Local-energy lower bounds in the M = 0⁺ sector of charges −1, −1, +1 with masses 2, 1, 6 in a plane

Particles 1, 2 and 3 have charges −1, −1, +1 and masses 2, 1, 6, and move in a continuous plane, with 1/r potentials. With ħ = 1,
H = p₁²/4 + p₂²/2 + p₃²/12 − 1/r₁ − 1/r₂ + 1/r₁₂,
where r₁ and r₂ are measured from particle 3 and p₃ = −p₁ − p₂.
The M = 0⁺ sector has angular momentum 0 and even parity under reflection. Its continuum starts at E∞ = −3, the 1s energy of the pair (1, 3), whose reduced mass is 1.5. Bound the bottom E₁ of its spectrum from below without knowing any higher level, with gaps relative to |E∞|.

Bounds and the final range are rounded outwards (lower ends down, upper ends up). Gaps come from the printed numbers.

Barta's inequality. Take φ = exp(−S), which needn't be normalizable. Writing ψ = φf gives ⟨H⟩ = ∫ |φ|² Σᵢ|∇ᵢf|²/(2mᵢ) + ⟨Hφ/φ⟩, so E₁ is at least the infimum of the local energy Hφ/φ = V + Σᵢ(ΔᵢS − |∇ᵢS|²)/(2mᵢ). The poles of the potential V cancel if S's slope in each distance is exactly that pair's reduced mass times its attraction, divided by ½ (in a plane), here 1.5 × 1/0.5, (6/7) × 1/0.5 and −(2/3) × 1/0.5. That gives S₀ = 3r₁ + (12/7)r₂ − (4/3)r₁₂ and, with θᵢ the angle at particle i,
Hφ/φ = −127/21 + 2 cos θ₁ + (16/7) cos θ₂ − (6/7) cos θ₃.
This is least on a straight line, since a stationary triangle would need all three cosines' coefficients to share a strict sign. With particle 1, 2 or 3 in the middle it is −139/21, −151/21 or −19/21, so E₁ ≥ −151/21. Dropping the repulsion and p₃² gives −6, which is better. From above, 126 Hylleraas terms give E₁ ≤ −3.0034.

Cubic corrections. Take S = S₀ + P/(ℓ² + r₁² + r₂²) with ℓ = 1, where the cubic P leaves those slopes unchanged wherever two particles meet. Hφ/φ is concave in P, so the best P solves a convex problem. Its terms were dropped one at a time, always the one least missed on a sample of triangles. The table admits them in the reverse order, and gives the best bound so far:
term added | E₁ ≥ | gap/|E∞|
r₁₂² | −151/21 | 1.4
r₁(r₂² − r₁₂²) | −6.63 | 1.2
r₂(r₁² − r₁₂²) | −5.5 | 0.83
r₁³ | −5.37 | 0.79
r₂³ | −4.7 | 0.57
r₁₂³ | −4.57 | 0.52
[r₁r₂(r₁ + r₂ − r₁₂) + r₁₂(r₁² + r₂²)/2] | −4.29 | 0.43
r₂² | −4.25 | 0.42
r₁² | −4.2 | 0.40
r₁₂(r₁² − r₂²) | −4.2 | 0.40
With all the terms, ℓ = 0.2 gives −4.94, ℓ = 0.5 gives −4.43 and ℓ = 3 gives −4.96.

Certificates. Clearing denominators turns Hφ/φ − E into a polynomial of degree 11, and its Bernstein coefficients are checked to be nonnegative on boxes of size and shape that cover all triangles, however large. With P's coefficients rounded, which can cost a little,
P = 0.87r₁₂² − 0.71r₁(r₂² − r₁₂²) − 0.56r₂(r₁² − r₁₂²) proves E₁ ≥ −5.5;
P = 1.04r₁₂² − 0.781r₁³ − 0.757r₂³ − 0.252r₁(r₂² − r₁₂²) − 0.311r₂(r₁² − r₁₂²) proves E₁ ≥ −4.71;
P = 0.397r₁² + 0.3r₂² + 0.89r₁₂² − 1.57r₁³ − 1.41r₂³ − 0.786r₁₂³ − 1.18r₁(r₂² − r₁₂²) − 1.25r₂(r₁² − r₁₂²) + 1.32[r₁r₂(r₁ + r₂ − r₁₂) + r₁₂(r₁² + r₂²)/2] proves E₁ ≥ −4.23. On a few triangles, the local energy of S₀ compares as follows with that for the last P, whose three parts use the unrounded slopes:
r₁, r₂, r₁₂ | Hφ/φ for S₀ | S's three slopes | V | terms linear in S | quadratic term | Hφ/φ
0.3, 0.6, 0.3 | −6.6 | 2.92, 1.12, −0.614 | −1.667 | 3.034 | −4.599 | −3.232
0.3, 0.6, 0.9 | −0.9 | 3.08, 1.38, −0.134 | −3.89 | 3.84 | −3.18 | −3.23
0.6, 0.3, 0.3 | −7.2 | 2.35, 1.63, −0.622 | −1.67 | 3.24 | −4.60 | −3.03
0.6, 0.9, 1.2 | −2.5 | 2.64, 0.847, 0.141 | −1.9 | 0.8 | −2.9 | −4.0
0.6, 3, 3 | −3.7 | 3.10, 0.0675, 0.0825 | −1.7 | 1.6 | −3.2 | −3.3
0.9, 1.2, 1.5 | −3.0 | 2.34, 0.624, 0.239 | −1.278 | 0.217 | −2.384 | −3.445
1.2, 1.5, 0.3 | −6.6 | 2.46, 0.781, −0.831 | 1.8 | −0.6 | −3.6 | −2.4
1.5, 0.6, 1.2 | −5.5 | 1.36, 1.63, 0.141 | −1.50 | 1.69 | −2.45 | −2.26

What holds the cubic bound down at ℓ = 1. The dual optimum (uncertified) is a distribution over the triangles where Hφ/φ is least. Each row merges nearby triangles and shows the heaviest:
weight | r₁, r₂, r₁₂
44% | 0.57, 0.82, 1.26
18% | 0.216, 0.216, ≈ 0 (flat)
13% | ≈ 0, 0.639, 0.639 (flat)
12% | infinitely large, as 1.00 : 1.00 : ≈ 0 (flat)
7% | infinitely large, as 1.00 : ≈ 0 : 1.00 (flat)
4% | 0.571, ≈ 0, 0.571 (flat)
2% | all others

Higher degrees. Take S = S₀ + P/(ℓ² + r₁² + r₂²)ⁿ, with P of degree 2n + 1 and ℓ from a coarse scan:
n | coefficients | ℓ | E₁ ≥ | gap/|E∞| | seconds
1 | 10 | 1 | −4.2 | 0.40 | 0.5
2 | 40 | 0.7 | −3.151 | 0.049 | 3
3 | 98 | 0.5 | −3.0325 | 0.0097 | 40
So −3.0325 ≤ E₁ ≤ −3.0034. The binding energy lies between 0.0034 and 0.0325.